Lower bounds from smaller clusters, for charges (+2, +1, −1, −1, −1) of masses (1, 1, 1, 1, 1) in a plane

Five point charges move in a continuous plane, with H = Σ pᵢ²/2mᵢ + Σᵢ<ⱼ qᵢqⱼ/rᵢⱼ and ħ = 1. Particles 1 to 5 have charges +2, +1, −1, −1, −1 and masses 1, 1, 1, 1, 1. E is the bottom of the spectrum, at zero total momentum. No exclusion principle is imposed, as if identical particles were bosons or all had different internal states. Labels such as 13 name groups of particles. Bound E by splitting H.

Bounds are rounded outwards (lower ones down, upper ones up). Gaps, and percentages of them, come from the printed numbers.

If H is split into pieces, E is at least the sum of their ground energies. An attraction −g/r with kinetic energy νk²/2, where the momentum k is conjugate to the separation, has the ground energy −2g²/ν. An isolated pair has ν = 1/mᵢ + 1/mⱼ:
attracting pairs | g | ν | energy alone
13, 14, 15 | 2 | 2 | −4
23, 24, 25 | 1 | 2 | −1

Drop the repulsions (12, 34, 35, 45) and divide each particle's kinetic energy equally among its attractions. Rounded down, the pairs get ν₁₃ = ν₁₄ = ν₁₅ = ν₂₃ = ν₂₄ = ν₂₅ = 5/6, so E ≥ −2[3 × 4/(5/6) + 3 × 1/(5/6)] = −36.000. Better, particle 1 gives 1/3 to 13, 1/3 to 14 and 1/3 to 15; 2 gives 1/3 to 23, 1/3 to 24 and 1/3 to 25; 3 gives 0.78 to 13 and 0.22 to 23; 4 gives 0.78 to 14 and 0.22 to 24; 5 gives 0.78 to 15 and 0.22 to 25. Then ν₁₃ = ν₁₄ = ν₁₅ = 1.113; ν₂₃ = ν₂₄ = ν₂₅ = 0.5533, and E ≥ −2[3 × 4/1.113 + 3 × 1/0.5533] ≥ −32.408.

At zero total momentum p₁ can be eliminated, and any combination Σcₙpₙ with cⱼ − cᵢ = 1 (and c₁ = 0) is conjugate to the separation of i and j. A semidefinite program picks
k₁₃ = 0.443p₂ + p₃ + 0.296p₄ + 0.296p₅, ν₁₃ = 1.566
k₁₄ = 0.443p₂ + 0.296p₃ + p₄ + 0.296p₅, ν₁₄ = 1.566
k₁₅ = 0.443p₂ + 0.296p₃ + 0.296p₄ + p₅, ν₁₅ = 1.566
k₂₃ = −0.616p₂ + 0.384p₃ − 0.102p₄ − 0.102p₅, ν₂₃ = 0.943
k₂₄ = −0.616p₂ − 0.102p₃ + 0.384p₄ − 0.102p₅, ν₂₄ = 0.943
k₂₅ = −0.616p₂ − 0.102p₃ − 0.102p₄ + 0.384p₅, ν₂₅ = 0.943
To three decimals, Σνk² is 1.995p₂² + 1.999p₃² + 1.999p₄² + 1.999p₅² + 2p₂·p₃ + 2p₂·p₄ + 2p₂·p₅ + 2p₃·p₄ + 2p₃·p₅ + 2p₄·p₅, and twice the kinetic energy is 2p₂² + 2p₃² + 2p₄² + 2p₅² + 2p₂·p₃ + 2p₂·p₄ + 2p₂·p₅ + 2p₃·p₄ + 2p₃·p₅ + 2p₄·p₅. Unrounded, the latter minus the former is positive semidefinite. So E ≥ −2[3 × 4/1.566 + 3 × 1/0.943] ≥ −21.689.

A triple can also keep part of a repulsion. Each takes a positive part of the kinetic form, which fixes its three ν (rounded here, with their shares of the isolated values; the rest of each is spent in triples that lack that pair). Its energy is at least inf (hφ)/φ for its Hamiltonian h and any φ > 0 (Barta). Here log φ is a polynomial of 255 terms in compactified distances, and Bernstein expansions verify the infimum. With optimized shares:
134 (and likewise 135, 145): potential −0.76/r₁₃ − 0.76/r₁₄ + 0.94/r₃₄, with ν₁₃ = 0.6883 (34%), ν₁₄ = 0.6883 (34%), ν₃₄ = 0.2251 (11%). Its pair 13 alone would have −1.678, and the triple is above −1.7617.
234 (and likewise 235, 245): potential −0.07/r₂₃ − 0.07/r₂₄ + 0.06/r₃₄, with ν₂₃ = 0.1044 (5.2%), ν₂₄ = 0.1044 (5.2%), ν₃₄ = 0.0109 (0.55%). Its pair 23 alone would have −0.09387, and the triple is above −0.1296.
123 (and likewise 124, 125): potential −0.48/r₁₃ − 0.86/r₂₃ + (2/3)/r₁₂, with ν₁₃ = 0.5154 (26%), ν₂₃ = 1.1502 (58%), ν₁₂ = 0.2205 (11%). Its pair 23 alone would have −1.286, and the triple is above −1.3381.
So E ≥ −3 × 1.7617 − 3 × 0.1296 − 3 × 1.3381 ≥ −9.689.

From above, 300 correlated Gaussians give E ≤ −7.739, in ball arithmetic. Relative to that energy:
pieces | E ≥ | gap | seconds
pairs, equal shares | −36.000 | 365% | –
pairs, tuned shares | −32.408 | 319% | –
pairs, mixed momenta | −21.689 | 180% | 0.02
triples | −9.689 | 25% | 200
Thus −9.689 ≤ E ≤ −7.739, from the row for triples. Triples close 86% of the gap that pairs leave.

The rest is uncertified. The triples' own trial energies add up to −9.552, so up to about 7.0% of their gap comes from bounding them, and the rest from the splitting. With the repulsions dropped, the best triples would give about −20.9. In the Gaussian state the repulsion is 2.50 (12) and 4.77 (34, 35, 45), or 52% of the pairs' gap of 13.950. Each triple's mean in that state exceeds its bound. The last column is the loss, relative to |E|, of the best splitting without that triple and its copies.
triple | mean | excess, over all copies | loss without it
134 (×3) | −1.4353 | 0.9792 | 60%
234 (×3) | −0.0635 | 0.1983 | under 0.5%
123 (×3) | −1.0809 | 0.7716 | 43%

The relaxations' optimal ⟨1/r⟩, beside the Gaussian state's:
pairs | coupling | pairs' optimum | triples' optimum | Gaussians
12 | +2 | dropped | 1.2 | 1.25
13, 14, 15 | −2 | 5.11 | 3.0 | 2.97
23, 24, 25 | −1 | 4.24 | 2.3 | 1.63
34, 35, 45 | +1 | dropped | 1.1 | 1.59